Moment hierarchy for the mixed-spin (2, 1) Heisenberg model on a 1/4-depleted triangular lattice, J = (−1, −1, 0.6, 0.6)

Spins 2 (A sites) and 1 (B and C sites) sit on an infinite triangular lattice with 1/4 of its sites removed. Its 2D cell has six sites (A1, A2, B1, B2, C1, C2), and C1(1,0) is C1 shifted by (1,0) cells. Each cell's 13 bonds form four symmetry classes:
class 1, J₁ = −1: A1–A2 (making dimers)
class 2, J₂ = −1: B1–C1(1,0), B1–C2, B2–C1, B2–C2(0,−1) (making chains)
class 3, J₃ = 0.6: A1–B1, A1–B2, A2–B1, A2–B2 (making squares)
class 4, J₄ = 0.6: A1–C1, A1–C2, A2–C1(1,0), A2–C2(0,−1) (making chains)
H = Σ J Sᵢ·Sⱼ counts each bond once, with ħ = 1. Bound the ground-state energy per site, e.

Bounds and proved ranges are rounded outwards (lower ends down, upper ends up). Gaps and percentages come from the printed numbers.

Let c₁, c₂, c₃, c₄ be the means of ⟨S·S⟩ over each class. Then e = −(1/6)c₁ − (2/3)c₂ + 0.4 c₃ + 0.4 c₄. Adding angular momenta shows −c₁ ≥ −4 on a bond, −c₂ ≥ −1 on a bond, 2c₃ ≥ −5 on a two-arm star (B1, A1, A2) and 2c₄ ≥ −5 on a two-arm star (C1, A1, A2(−1,0)). Multiplying by 1/6, 2/3, 0.2 and 0.2 and summing gives e ≥ −3.3334.

Any state bounds e from above. These repeat a unit along the given cell vectors, perhaps with commuting or disjoint gates on top, so that interval arithmetic can evaluate them on the infinite lattice.
optimized unit | repeated by | e ≤
six unentangled spins | (1,0) (0,1) | −2.9333
six spins with 13 commuting gates exp(−iθSᶻSᶻ), one a bond, in local axes | (1,0) (0,1) | −3.0846
one 6-site cluster | (1,0) (0,1) | −3.0679
two 6-site clusters joined by four 2-site gates | (1,1) (1,−1) | −3.1161

The matrix ⟨P†Q⟩ over any list of operators is positive semidefinite in every state. A ground state averaged over symmetries keeps its energy, so entries can be equated under translations and 4 point operations, and many vanish or coincide by spin symmetries and time reversal. Optimizing over the remaining entries, or moments, is a semidefinite program, whose dual certificate is verified in interval arithmetic. Lists are centred on A1, B1 and C1, with 1 included, and reach is the sum of an operator's sites' distances from the centre, in bonds. For example, with A1, A2, B1 as sites 0 to 2, the matrix's real part, summed over components, includes
P \ Q | S₀ | S₁ | S₂ | iS₀×S₁ | iS₀×S₂
S₀ | 6 | c₁ | c₃ | −c₁ | −c₃
S₁ | c₁ | 6 | c₃ | c₁ | 0
S₂ | c₃ | c₃ | 2 | 0 | c₃
iS₀×S₁ | −c₁ | c₁ | 0 | 36 − c₁ − ⟨(S₀·S₁)²⟩ | 6c₃ − Re⟨(S₀·S₁)(S₀·S₂)⟩
iS₀×S₂ | −c₃ | 0 | c₃ | 6c₃ − Re⟨(S₀·S₁)(S₀·S₂)⟩ | 12 − c₃ − ⟨(S₀·S₂)²⟩

rung | operators added (how many at each centre) | moments | e ≥ | relative gap to −3.1161 | uncertified c₁, c₂, c₃, c₄ | seconds
1 | Sᵢ to reach 1 (6+5+5) | 12 | −5.1047 | 64% | 6.00, 2.00, −3.46, −3.46 | <0.1
2 | Sᵢ to reach 3 (24+24+23) | 79 | −5.1047 | 64% | 6.00, 2.00, −3.46, −3.46 | <0.1
3 | Sᵢ·Sⱼ on bonds to reach 3 (17+15+16) | 159 | −5.1047 | 64% | 6.00, 2.00, −3.46, −3.46 | <0.1
4 | Sᵢ×Sⱼ on bonds to reach 5 (33+33+34) | 547 | −3.2011 | 2.7% | 3.95, 0.97, −2.41, −2.33 | 0.2
5 | rank-2 SᵢSⱼ on bonds to reach 3 (17+15+16) | 547 | −3.2011 | 2.7% | 3.95, 0.97, −2.41, −2.33 | 0.2
6 | products of spins two steps apart to reach 2 (36+30+36) | 1115 | −3.1790 | 2.0% | 3.93, 0.96, −2.40, −2.31 | 0.7
7 | three-spin products to reach 2 (40+24+24) | 1394 | −3.1722 | 1.8% | 3.94, 0.96, −2.39, −2.30 | 1
8 | Sᵢ to reach 6 (84+84+83); Sᵢ·Sⱼ on bonds to reach 4 (19+19+22); Sᵢ×Sⱼ on bonds to reach 6 (41+41+38); rank-2 SᵢSⱼ on bonds to reach 4 (19+19+22); three-spin products to reach 3 (84+64+64) | 4378 | −3.1581 | 1.3% | 3.93, 0.96, −2.38, −2.28 | 24
Rank 2 is the symmetric traceless part of the tensor product, and pairs two steps apart get all three products. Three-spin products live on connected triples, as Sᵢ(Sⱼ·Sₖ) and Sᵢ·(Sⱼ×Sₖ). The levels of a bond require −c₁ ≥ −4, but rungs 1, 2 and 3 have −6.00, −6.00 and −6.00. Rung 4 has −3.95.

Starting from rung 7's −3.1722, each group of operators is either dropped or extended by one shell, and the extensions' gains were used to choose rung 8:
operators | e ≥ if dropped | next reach (how many) | moments | e ≥ if extended
Sᵢ | −3.2073 | 4 (41+41+41) | 1867 | −3.1660
Sᵢ·Sⱼ on bonds | −3.1755 | 4 (19+19+22) | 1453 | −3.1722
Sᵢ×Sⱼ on bonds | −3.2481 | 6 (41+41+38) | 1570 | −3.1718
rank-2 SᵢSⱼ on bonds | −3.1722 | 4 (19+19+22) | 1453 | −3.1722
products of spins two steps apart | −3.1802 | 3 (60+60+54) | 1716 | −3.1716
three-spin products | −3.1790 | 3 (84+64+64) | 2289 | −3.1704
Dropping Sᵢ×Sⱼ on bonds costs most, 0.0759 or 135% of that rung's gap. Of the extensions that were run, that of Sᵢ gains most, 0.0062 or 11% of that rung's gap.

Rung 8 raises the −3.3334 worked out above to −3.1581, with a separate certificate that isn't printed. So −3.1581 ≤ e ≤ −3.1161, which is 0.1828 to 0.2248 below the unentangled state's −2.9333. Quantum Monte Carlo on 864 sites at temperature 1/20 gives an uncertified −3.1406 ± 0.0006, 42% of the way from the lower bound to the upper. Minimizing and maximizing a mean under rung 7 and e ≤ −3.1161 bounds it too.
symmetry-averaged mean | rung 8, uncertified | best trial state | proved range
c₁ | 3.935 | 3.897 | ≥ 3.600
c₂ | 0.958 | 0.947 | 0.870 to 0.997
c₃ | −2.382 | −2.348 | not run
c₄ | −2.277 | −2.240 | −2.410 to −2.106
S·S on A1–B1(−1,0) (2 steps) | −1.793 | not run | −2.196 to −1.249
S·S on A1–C1(1,0) (2 steps) | −2.005 | not run | −2.250 to −1.689
S·S on A1–A1(1,0) (3 steps) | 3.474 | not run | 2.513 to 3.975
S·S on A1–B1(0,−1) (3 steps) | −1.748 | not run | not run
S·S on A1–B1(−1,−1) (4 steps) | −1.677 | not run | not run

At other values of J₂, rung 7 and a state with commuting gates, its repeating unit and angles chosen afresh for each row, give these bounds, beside the rung's uncertified means:
J₂ | e ≥ | e ≤ | relative gap | c₁ | c₂ | c₃ | c₄ | S·S on A1–B1(−1,0)
−1.75 | −3.6560 | −3.5686 | 2.4% | 3.95 | 0.97 | −2.36 | −2.29 | −1.92
−1.5 | −3.4941 | −3.4069 | 2.6% | 3.94 | 0.97 | −2.37 | −2.30 | −1.90
−1.25 | −3.3328 | −3.2455 | 2.7% | 3.94 | 0.97 | −2.38 | −2.30 | −1.87
−0.75 | −3.0124 | −2.9242 | 3.0% | 3.93 | 0.96 | −2.40 | −2.30 | −1.80
−0.5 | −2.8539 | −2.7644 | 3.2% | 3.92 | 0.95 | −2.42 | −2.30 | −1.74
0 | −2.5422 | −2.4469 | 3.9% | 3.90 | 0.92 | −2.45 | −2.28 | −1.57